Klein–Gordon levels of a spinless particle in the sech well, from both sides

In the continuum in two dimensions (ħ = c = 1, unit mass), (E − V)²ψ = (1 − ∇²)ψ with V = −0.4 sech(0.1r). Bound the lowest positive E for m = 0, |m| = 1 and |m| = 2. Errors are relative to the binding energy 1 − E.

Bounds are rounded outwards (lower ones down, upper ones up). Errors come from the printed numbers.

In each sector, and for any φ(r), completing a square gives 1 − ∇² ≥ M = 1 + φ′ + (2|m| + 1)φ/r − φ². A solution needs (E − V)² ≥ M somewhere, and V ≤ 0, so E ≥ inf L with L = V + √M. From above, a trial energy E < 1 is at or above the level once ⟨(E − V)²⟩ ≥ 1 + ⟨p²⟩ in some state, so any reduced radial function u gives E ≤ ⟨V⟩ + √(1 + ⟨p²⟩ − ⟨V²⟩ + ⟨V⟩²). From a simple start, and with coefficients from convex optimization, each step adds the term that does best and can be rounded and proved in interval arithmetic, with near ties going to the shorter formula. A few of the others, picked by rank, are compared with it, using unrounded and uncertified optima. The tables give L at a few radii, the lower bound's error, and the time to round and prove it. Errors are measured from the middle of a validated node count's interval.

Take m = 0.
1. With φ = 0.2, M = 0.2/r + 0.96 and L ≥ 0.63, tightest at r ≈ 3.0.
2. Adding r/√(100 + r²) removes 93% of the error. That gain would be 95% as large with e^(−0.1r) and 30% with r e^(−0.5r). The constant drops out. With φ = 0.6r/√(100 + r²), M = 1 + 1.2/√(100 + r²) − 0.36r²/(100 + r²) − 0.6r²/(100 + r²)^(3/2) and L ≥ 0.6566, tightest at r ≈ 3.7.
3. Adding r/√(25 + r²) removes 70% of the error. That gain would be 91% as large with r/(25 + r²) and 2.7% with r/(0.25 + r²). With φ = 0.74r/√(100 + r²) − 0.072r/√(25 + r²), M = 1 − 0.144/√(25 + r²) + 1.48/√(100 + r²) − 0.005184r²/(25 + r²) + 0.10656r²/√(2500 + 125r² + r⁴) − 0.5476r²/(100 + r²) + 0.072r²/(25 + r²)^(3/2) − 0.74r²/(100 + r²)^(3/2) and L ≥ 0.65791, tightest at r ≈ 0 and 5.1.
4. Adding r/(25 + r²) removes 74% of the error. That gain would be 64% as large with r/(10 + r) and 28% with r/√(0.04 + r²). With φ = 1.14r/√(100 + r²) − 0.45r/√(25 + r²) + 0.909r/(25 + r²), φ′ + φ/r = 1.14(200 + r²)/(100 + r²)^(3/2) − 0.45(50 + r²)/(25 + r²)^(3/2) + 45.45/(25 + r²)² and L ≥ 0.65833, tightest at r ≈ 2.5.
A node count gives 0.65847940 < E < 0.65847941.
step | L(0.4) | L(1.7) | L(3.4) | L(5.8) | L(9) | error | time
1 | 0.809 | 0.644 | 0.631 | 0.656 | 0.712 | 8.3% | 20 ms
2 | 0.6583 | 0.6576 | 0.6567 | 0.6590 | 0.6738 | 0.55% | 60 ms
3 | 0.65795 | 0.65825 | 0.65826 | 0.65807 | 0.66430 | 0.17% | 0.1 s
4 | 0.65862 | 0.65839 | 0.65839 | 0.65836 | 0.66018 | 0.044% | 0.2 s
u = √r e^(−0.25r) has ⟨p²⟩ = 1/16 = 0.0625, ⟨V⟩ ≈ −0.362335 and ⟨V²⟩ ≈ 0.133216, so the root is about 1.029840 and E ≤ 0.6676 (2.7%). u = √r e^(−0.74√(r² + 144)) has ⟨p²⟩ ≈ 0.05554918, ⟨V⟩ ≈ −0.36850444 and ⟨V²⟩ ≈ 0.13663821, so the root is about 1.02698904 and E ≤ 0.6584846 (0.0015%). The Schrödinger level, near 0.659256 with its rest mass, is too high by about 0.23%.

Take |m| = 1.
1. With φ = 0.3, M = 0.9/r + 0.91 and L ≥ 0.689, tightest at r ≈ 5.1.
2. Adding r/(400 + r²) removes 99% of the error. That gain would be 89% as large with r/√(100 + r²). With φ = 0.0002 + 23.7r/(400 + r²), M = 0.0006/r + 0.99999996 + 94.8/(400 + r²) − 0.00948r/(400 + r²) − 609.09r²/(400 + r²)² and L ≥ 0.71235, tightest at r ≈ 6.8.
3. Adding e^(−0.05r) removes 68% of the error. That gain would be 69% as large with r/√(400 + r²). With φ = 0.23 + 19.443r/(400 + r²) − 0.23e^(−0.05r), M = 0.69/r + 0.9471 − 0.69e^(−0.05r)/r + 0.1173e^(−0.05r) − 0.0529e^(−0.1r) + 77.772/(400 + r²) − 8.94378r/(400 + r²) + 8.94378r e^(−0.05r)/(400 + r²) − 416.916249r²/(400 + r²)² and L ≥ 0.712466, tightest at r ≈ 4.7 and 8.5.
A node count gives 0.71252115 < E < 0.71252116.
step | L(2) | L(3.5) | L(5.5) | L(8) | L(10) | error | time
1 | 0.774 | 0.704 | 0.690 | 0.712 | 0.741 | 8.2% | 20 ms
2 | 0.71240 | 0.71241 | 0.71238 | 0.71243 | 0.71332 | 0.060% | 80 ms
3 | 0.712781 | 0.712506 | 0.712475 | 0.712470 | 0.712545 | 0.019% | 0.2 s
u = r^(3/2) e^(−0.33r) has ⟨p²⟩ = 0.1089, ⟨V⟩ ≈ −0.331719 and ⟨V²⟩ ≈ 0.112817, so the root is about 1.051723 and E ≤ 0.7201 (2.6%). u = r^(3/2) e^(−0.737√(r² + 144)) has ⟨p²⟩ ≈ 0.10495294, ⟨V⟩ ≈ −0.33792725 and ⟨V²⟩ ≈ 0.11568569, so the root is about 1.05045803 and E ≤ 0.7125308 (0.0034%).

Take |m| = 2.
1. With φ = 0.4, M = 2/r + 0.84 and L ≥ 0.742, tightest at r ≈ 7.0.
2. Adding r/(400 + r²) removes 98% of the error. That gain would be 86% as large with r/√(100 + r²). With φ = 0.0003 + 23.3r/(400 + r²), M = 0.0015/r + 0.99999991 + 139.8/(400 + r²) − 0.01398r/(400 + r²) − 589.49r²/(400 + r²)² and L ≥ 0.76205, tightest at r ≈ 8.1.
3. Adding e^(−0.05r) removes 75% of the error. That gain would be 85% as large with r/√(400 + r²). With φ = 0.23 + 18.97r/(400 + r²) − 0.2286e^(−0.05r), M = 1.15/r + 0.9471 − 1.143e^(−0.05r)/r + 0.116586e^(−0.05r) − 0.05225796e^(−0.1r) + 113.82/(400 + r²) − 8.7262r/(400 + r²) + 8.673084r e^(−0.05r)/(400 + r²) − 397.8009r²/(400 + r²)² and L ≥ 0.76228, tightest at r ≈ 5.2 and 10.
A node count gives 0.76235721 < E < 0.76235722.
step | L(3) | L(5) | L(7.2) | L(9.8) | L(10) | error | time
1 | 0.845 | 0.759 | 0.742 | 0.759 | 0.761 | 8.6% | 20 ms
2 | 0.76212 | 0.76218 | 0.76208 | 0.76231 | 0.76238 | 0.13% | 80 ms
3 | 0.762675 | 0.762289 | 0.762328 | 0.762282 | 0.762281 | 0.032% | 0.1 s
u = r^(5/2) e^(−0.38r) has ⟨p²⟩ = 0.1444, ⟨V⟩ ≈ −0.29992 and ⟨V²⟩ ≈ 0.09337, so the root is about 1.06817 and E ≤ 0.7683 (2.5%). u = r^(5/2) e^(−0.856√(r² + 225)) has ⟨p²⟩ ≈ 0.14770933, ⟨V⟩ ≈ −0.30806515 and ⟨V²⟩ ≈ 0.09678994, so the root is about 1.07043147 and E ≤ 0.7623664 (0.0039%).

Without the node counts, the best bounds above put the steps from one of these levels to the next between 0.05398 and 0.05421, and between 0.04974 and 0.04991.